Two equal rooms joined by two doors

The hard box 0 < x < 14, 0 < y < 5 has a thin hard wall at x = 7, open for 1 < y < 2 and 3 < y < 4. Bound the lowest levels of the continuum −∇².

Bounds, including those on the lowest level's shift, are rounded outwards (lower ones down, upper ones up). Gaps and the shift come from the printed numbers.

Without the wall, the first levels are 221π²/4900 = 0.4451 and 74π²/1225 = 0.5962. With the doors shut, the first is 74π²/1225 = 0.5962. At energy E, the mode sin qy with q = mπ/5 has κ = √(q² − E), and with unit value at the wall and zero at both ends, its slope drops there by D = 2κ coth 7κ.

Weinstein's method lowers the levels by relaxing ψ = 0 on the wall to the single condition ∫gψ dy = 0. Take g = 2 on (0, 0.75), 9 on (0.75, 1), 12 on (2, 2.25), 7 on (2.25, 2.75), 12 on (2.75, 3), 9 on (4, 4.25) and 2 on (4.25, 5), so that G = ∫g sin qy dy = [2 + 7 cos(3q/4) − 9 cos(q) + 12 cos(2q) − 5 cos(9q/4) + 5 cos(11q/4) − 12 cos(3q) + 9 cos(4q) − 7 cos(17q/4) − 2 cos(5q)]/q. At E = 0.581:

m | κ | D | G | G²/D ≤
1 | 0.431527i | −7.104 | 12.357 | −21.49
3 | 1.724 | 3.448 | −1.657 | 0.80
5 | 3.0477 | 6.095 | 9.240 | 14.01
7 | 4.3317 | 8.663 | −3.359 | 1.31
9 | 5.603 | 11.21 | −3.427 | 1.05
11 | 6.869 | 13.74 | 1.893 | 0.27
13 | 8.132 | 16.26 | −0.604 | 0.03
15 | 9.394 | 18.79 | 6.681 | 2.38
17 | 10.654 | 21.31 | −1.553 | 0.12
19 | 11.914 | 23.83 | −1.177 | 0.06

The modes that the table skips have G = 0. The later terms add at most 0.88, for a total of at most −0.58. A negative total means that the constraint removes the one level below E, so λ₁ ≥ 0.581. From above, let ψ solve −∇²ψ = Eψ in each room. Across the doors it is piecewise linear, with 0 at the ends and 1 at 1.5 and 1 at 3.5. Its transform is F = [−2 sin(q) + 4 sin(3q/2) − 2 sin(2q) − 2 sin(3q) + 4 sin(7q/2) − 2 sin(4q)]/q². At E = 0.588:

m | κ | D | F | F²D ≤
1 | 0.439563i | −13.579 | 0.8024 | −8.742
3 | 1.722 | 3.444 | 0.287 | 0.284
5 | 3.0466 | 6.093 | −0.8106 | 4.004
7 | 4.331 | 8.662 | 0.203 | 0.357
9 | 5.6026 | 11.205 | 0.3949 | 1.748
11 | 6.869 | 13.74 | −0.2643 | 0.960
13 | 8.132 | 16.26 | −0.059 | 0.057
15 | 9.394 | 18.79 | 0.090 | 0.153
17 | 10.654 | 21.31 | −0.009 | 0.002
19 | 11.913 | 23.83 | −0.002 | 0.001

The modes that the table skips have F = 0. The later terms add at most 0.210, for a total of at most −0.966. This has the sign of ∫|∇ψ|² − Eψ², so λ₁ ≤ 0.588. With several functions of each kind the sums become matrices, whose negative eigenvalues count the levels. The first row below starts afresh, with a constant g on each piece of wall and a single hat function in each door, and later rows subdivide these, most finely near the wall's tips. Levels that the first row already fixes to within 0.05% are left out.

functions g, ψ | λ₁ | λ₃ | λ₅ | λ₁'s gap/shift | time
3, 2 | 0.5779 to 0.5871 | 1.126 to 1.164 | 1.732 to 1.767 | 70% | 80 ms
10, 6 | 0.5815 to 0.5850 | 1.141 to 1.155 | 1.757 to 1.764 | 27% | 0.1 s
20, 14 | 0.58268 to 0.58355 | 1.145 to 1.150 | 1.759 to 1.761 | 6.7% | 0.2 s
44, 34 | 0.583069 to 0.583135 | 1.147 to 1.148 | 1.760 to 1.761 | 0.51% | 0.4 s

The shift of λ₁ from the shut room is 0.01306 to 0.01314, and the table divides by the first. This shift is also the splitting from the lowest odd state, since that ignores the doors.